Two-dimensional H₂⁺ at a bond length of 2.5, odd in x: a short moment bootstrap, with its complete proof

An electron moves in the xz plane around two fixed nuclei on the z axis: A, of charge 1, at z = −1.25, and B, of charge 1, at z = 1.25. Its distances are a from A and b from B. E is the lowest level that is odd in x. In atomic units, without the constant Coulomb energy between A and B,
  H = −∇²/2 + V, with V = −1/a − 1/b.
A large variational calculation gives E ≈ −0.607479 (computed), and the continuum for this symmetry starts at 0. The task is to bound E from below without a basis set, by a proof that can be checked by hand.

The configurations are |a − b| ≤ 2.5 ≤ a + b. Let c = (a² + b² − 6.25)/(2ab), the cosine of the angle between the directions to A and B. The lowest state is unique and has no nodes beyond those that its symmetry forces, so it is χ times a function of a and b that is symmetric in a and b, where χ = x. As ∇²χ = 0, ∇²(χf) = χΔf, where Δf = ∇²f + 2∇χ·∇f/χ. Then
  |∇a|² = 1, |∇b|² = 1, ∇a·∇b = c, Δa = 3/a, Δb = 3/b.

Let ψ be the lowest state, ⟨X⟩ the mean of X with weight |ψ|², and g = ∇ ln(ψ/χ). For any function f, ⟨f(H − E)⟩ = 0, which after integrating by parts reads
  ⟨f|g|²/2 + f(V − E) − Δf/4⟩ = 0.
For any vector field Y, integrating by parts gives
  ⟨Y·g + div Y/2⟩ = 0,
where div includes the weight |χ|², so that div(h∇v) = ∇h·∇v + hΔv. Here Y and ∇f must stay bounded near the charges, have no jumps, and grow at most like a power, so that no boundary term is left. The bootstrap keeps a few of these identities, forgets that they come from a wave function, and allows any probability distribution of the configuration and of g that satisfies them. The bound is the lowest energy of any allowed distribution. An identity that this distribution already satisfies can't improve it alone. One that it violates may not either, if other distributions tie with it. To prove a bound, add the identities with multipliers, so that f and Y become sums. Completing the square in g gives
  ⟨f(V − E) − Δf/4 + div Y/2 − |Y|²/(2f)⟩ ≤ 0, provided that f ≥ 0.
So if the function in these brackets is nowhere negative with E₀ in place of E, then (E − E₀)⟨f⟩ ≥ 0, and E ≥ E₀. “Proved” means that this was verified rigorously for all configurations by Bernstein subdivision. Proved bounds are rounded outwards. Limits are for ε → 0⁺, and a vanishing probability can still add to a mean that is large there. The distributions are rounded, so they meet even the kept identities only to within about 3% of their terms.

Each round scans a list of 10 simple identities for single additions, taking each f with its matching Y. It also looks for groups, by adding all the identities up to some degree and, if they gain, dropping the least useful in turn. It sets aside additions that gain too little, are numerically doubtful, or would make more than 8 identities in all. Of the rest it keeps the one with the largest estimate of ln(old gap/new gap)/(n + 1), even if another has a better bound. Here n is the number of identities added, and the gap is to the computed E. Any other additions shown are picked afterwards, and only if their bounds are worse and don't nearly tie. The tests on the distributions also come afterwards, and play no part in the choice.

Start with (1) and (2):
  (1) f = 1: ⟨|g|²⟩/2 − ⟨1/a⟩ − ⟨1/b⟩ − E = 0.
  (2) Y = ∇a + ∇b: ⟨∇a·g⟩ + ⟨∇b·g⟩ + 3⟨1/a⟩/2 + 3⟨1/b⟩/2 = 0.
With f = 1 and Y = 0.667∇a + 0.667∇b, E ≥ −0.89 is proved.
The allowed distribution with the lowest energy is about this one (computed), which no wave function has:
  probability 1 at a = 4.5, b = 2 (on the axis, on the side of B), with g = −0.667∇a − 0.667∇b
  probability 1.1ε at a = 2.5 + ε, b = ε (at B), with g = −0.667∇a − 0.667∇b

Round 1. Some of the candidate identities, tested on this distribution with E = −0.89:
  (3) f = a + b: ⟨(a + b)|g|²⟩/2 − 3⟨1/a⟩/4 − 3⟨1/b⟩/4 − 2 − ⟨a/b⟩ − ⟨b/a⟩ − E⟨a + b⟩ = 0.
    Here the left side is 5.78 − 0.17 − 1.20 − 2.00 − 5.00 − 0.44 + 5.79 ≈ 2.76.
  (4) Y = a∇b + b∇a: ⟨b∇a·g⟩ + ⟨a∇b·g⟩ + 3⟨a/b⟩/2 + 3⟨b/a⟩/2 + ⟨c⟩ = 0.
    Here the left side is −2.67 − 6.00 + 7.50 + 0.67 + 1.00 ≈ 0.50.
  (5) Y = a∇a + b∇b: ⟨a∇a·g⟩ + ⟨b∇b·g⟩ + 4 = 0.
    Here the left side is −6.00 − 2.67 + 4.00 ≈ −4.67.
  (6) f = a² + b²: ⟨(a² + b²)|g|²⟩/2 − 4 − ⟨a²/b⟩ − ⟨a⟩ − ⟨b²/a⟩ − ⟨b⟩ − E⟨a² + b²⟩ = 0.
    Here the left side is 21.6 − 4.0 − 17.0 − 4.5 − 0.9 − 2.0 + 21.6 ≈ 14.8.
  (7) Y = a²∇b + b²∇a: ⟨b²∇a·g⟩ + ⟨a²∇b·g⟩ + 3⟨a²/b⟩/2 + 3⟨b²/a⟩/2 + ⟨ac⟩ + ⟨bc⟩ = 0.
    Here the left side is −5.3 − 27.0 + 25.5 + 1.3 + 4.5 + 2.0 ≈ 1.0.
  (8) Y = a²∇a + b²∇b: ⟨a²∇a·g⟩ + ⟨b²∇b·g⟩ + 5⟨a⟩/2 + 5⟨b⟩/2 = 0.
    Here the left side is −27.0 − 5.3 + 11.3 + 5.0 ≈ −16.0.
Adding identities to those kept so far would give (computed):
  (3), (4) and (5): E ≥ −0.617
  (6), (7) and (8): E ≥ −0.632
Keep (3), (4) and (5). Leaving one of them out would give, for example (computed):
  (3) and (4) alone: E ≥ −0.631
  (3) and (5) alone: E ≥ −0.884
With none left out, the optimum is near f = 1 + 0.137a + 0.137b and Y = (0.541 − 0.052a + 0.205b)∇a + (0.541 + 0.205a − 0.052b)∇b.
The search goes on, and adds identities in one more round. A short proof is then sought for each round in turn, from the last back, and this is the latest round that gives one. The best bound proved along the way, by Bernstein subdivision, is E ≥ −0.6102, with f = 1 − 0.089a − 0.089b + 0.019a² + 0.019b² and Y = (0.4199 − 0.083a + 0.037b + 0.009a² + 0.007b²)∇a + (0.4199 + 0.037a − 0.083b + 0.007a² + 0.009b²)∇b.

No short proof is found for E₀ = −0.618, so settle for E₀ = −0.62. Try larger and larger scales for the multipliers, rounding them to whole numbers one at a time and optimizing the rest again. The shortest proof found has f = 100 + 10a + 10b and Y = (53 − 6a + 17b)∇a + (53 + 17a − 6b)∇b. Then
  Δf = 30/a + 30/b
  div Y = 159/a + 159/b − 48 + 51a/b + 51b/a + 34c
  |Y|² = (53 − 6a + 17b)² + (53 + 17a − 6b)² + 2c(53 + 17a − 6b)(53 − 6a + 17b)
  U = f(V − E₀) − Δf/4 + div Y/2 = −28/a − 28/b + 18 + 15.5a/b + 15.5b/a + 6.2a + 6.2b + 17c
No term of f is negative, so it remains to show that 2fU ≥ |Y|². Multiply by D = 20ab, which is positive:
  2DU = −2125 − 1120a − 1120b + 960a² + 720ab + 960b² + 248a²b + 248ab²
  D|Y|² = −351125 − 72875a − 72875b + 68930a² + 71735ab + 68930b² + 11660a³ + 34980a²b + 34980ab² + 11660b³ − 2040a⁴ + 13000a³b − 12240a²b² + 13000ab³ − 2040b⁴
  N = D(2fU − |Y|²) = 138625 − 60375a − 60375b + 15870a² − 22135ab + 15870b² − 2060a³ + 6620a²b + 6620ab² − 2060b³ + 2040a⁴ − 10520a³b + 17200a²b² − 10520ab³ + 2040b⁴
Using the symmetry, put a = 5/4 + 5v/4 + w and b = 5/4 − 5v/4 + w, with 0 ≤ v ≤ 1 and w ≥ 0. Then
  N = 21093.75 − 52112.5w + 9960.9375v² + 46055w² − 78750v²w + 10320w³ + 103320.3125v⁴ − 15500v²w² + 240w⁴
Rounding each coefficient down gives N ≥ 20Q, where
  Q = 1050 − 2650w + 495v² + 2300w² − 3950v²w + 500w³ + 5000v⁴ − 800v²w² + 12w⁴
    Its terms come closest to cancelling near v² = 0.33, w = 0.79, so try simple squares, including some that are small there, and choose among them by linear programming:
    = 250(2w + 5v²)(w − 2v²)² + 30(2 + v²)(4 − 5w)² + 150(1 − v²)(2w − 5v²)² + 22(1 − v²)(2 − 3w)² + 2(1 − v²)(7w + w² + 625v⁴) + 2 + 103v² + 12w⁴
In the final forms, every term is a product of squares and of factors that are nonnegative in the allowed ranges, so N ≥ 0 everywhere, and E ≥ −0.62.